Barta's bound for the Heisenberg model on an 18-site fragment of the simple cubic lattice

For 18 spins 1/2, H = Σ Sᵢ·Sⱼ over 29 bonds: 1–2, 1–4, 2–3, 2–6, 3–9, 4–6, 4–11, 5–6, 5–8, 5–12, 6–7, 6–9, 6–13, 7–10, 7–14, 8–9, 8–15, 9–10, 9–16, 10–17, 11–13, 12–13, 12–15, 13–14, 13–16, 14–17, 15–16, 16–17, 16–18. Bound the lowest energy E with total Sᶻ = 0, and the step from E to the lowest energy with Sᶻ = 1.

Bounds are rounded outwards (lower ones down, upper ones up) unless marked “about”. Errors and the step's range come from the printed bounds.

Rotating the sublattice {1,3,6,8,10,11,12,14,16} by π about z (Marshall) makes every exchange element −1/2, so E ≥ min Hψ/ψ for any ψ > 0 on the 48,620 configurations with 9 spins down. By Lieb–Mattis the ground state has spin (9 − 9)/2 = 0, so E is its energy. If a counts antiparallel bonds, ψ = 1 has Hψ/ψ = 7.25 − a. As a is at most 29 and averages 29×2×9×9/(18×17) = 261/17, −21.75 ≤ E ≤ −8.102.

Take ψ = tᵃ with t = 1.23. Exchanging an antiparallel bond's spins adds −½t^(the change in a) to the diagonal energy. The worst configuration at 11 of the 21 values of a:
a | configurations | down spins of the worst | Hψ/ψ
29 | 2 | {1,3,6,8,10,11,12,14,16} | −7.25 − ½(4t⁻³ + 9t⁻⁴ + 2t⁻⁵ + 6t⁻⁶ + 4t⁻⁷ + 2t⁻⁸ + 2t⁻⁹) ≥ −12.328
25 | 38 | {1,3,5,6,10,11,14,15,16} | −5.25 − ½(4 + t⁻² + 6t⁻³ + 9t⁻⁴ + 5t⁻⁵) ≥ −12.047
23 | 96 | {2,4,5,9,10,13,14,15,16} | −4.25 − ½(t² + 3 + 2t⁻¹ + 6t⁻² + 6t⁻³ + 2t⁻⁴ + 3t⁻⁵) ≥ −11.885
21 | 666 | {1,2,8…12,14,16} | −3.25 − ½(t⁵ + t³ + 2t + 2 + 2t⁻¹ + 5t⁻² + t⁻³ + 7t⁻⁴) ≥ −12.082
19 | 2252 | {2,5,6,7,9,11,15,16,17} | −2.25 − ½(2t³ + 2t² + t + 4 + 4t⁻¹ + 6t⁻²) ≥ −11.848
17 | 5866 | {1,3,8,9,10,12,13,14,16} | −1.25 − ½(t⁷ + t⁵ + t³ + 2t + 5 + t⁻¹ + 6t⁻²) ≥ −11.838
15 | 8528 | {1,8,9,10,11,13,14,15,16} | −0.25 − ½(2t⁵ + t⁴ + t³ + 3t² + 2t + 3 + t⁻¹ + 2t⁻²) ≥ −11.208
13 | 5406 | {1,2,8,9,10,11,15,16,17} | 0.75 − ½(t⁵ + 5t⁴ + t³ + t² + 3t + 2t⁻¹) ≥ −10.725
11 | 1512 | {1,4,8,9,10,11,15,16,17} | 1.75 − ½(2t⁵ + 5t⁴ + 3t³ + t²) ≥ −10.336
9 | 222 | {2…10} | 2.75 − ½(t⁹ + t⁸ + 4t⁴ + 2t + t⁻¹) ≥ −9.306
7 | 8 | {1…6,8,9,11} | 3.75 − ½(t⁶ + 2t⁵ + 3t⁴ + t³) ≥ −5.161
The other values of a give at least −12.257, so E ≥ −12.328.

For comparison, H is the sum of the stars of 2, 3, 5 and 6 bonds around {1,3,6,8,10,11,12,14,16}, with the minima −(2 + 2)/4, −(3 + 2)/4, −(5 + 2)/4 and −(6 + 2)/4, so E ≥ −3×1 − 4×1.25 − 1.75 − 2 = −11.75.

The eigenvector certifies −10.51162 ≤ E ≤ −10.51161. Barta's and Rayleigh's bounds, each optimized, with parameters counted after symmetry and errors relative to that upper end:
  tᵃ (1 parameter, 0.2 s): −12.288 (17%) and −10.029 (4.6%)
  a factor per bond (12 parameters, 0.5 s): −11.554 (9.9%) and −10.251 (2.5%)
  + pairs at distance 2 (34 parameters, 1 s): −11.258 (7.1%) and −10.371 (1.3%)
  + all pairs (52 parameters, 3 s): −11.063 (5.2%) and −10.421 (0.86%)
Rayleigh's best t is about 1.330, and at its unrounded value Barta's bound is about −16.6.

With 8 spins down, such functions give [−10.851, −10.169]. So by them alone the singlet–triplet gap lies between −10.851 + 10.421 = −0.43 and −10.169 + 11.063 = 0.894, which doesn't even show its sign. That sector's eigenvector certifies [−10.23724, −10.23723], and the two eigenvectors narrow the difference to [0.27437, 0.27439].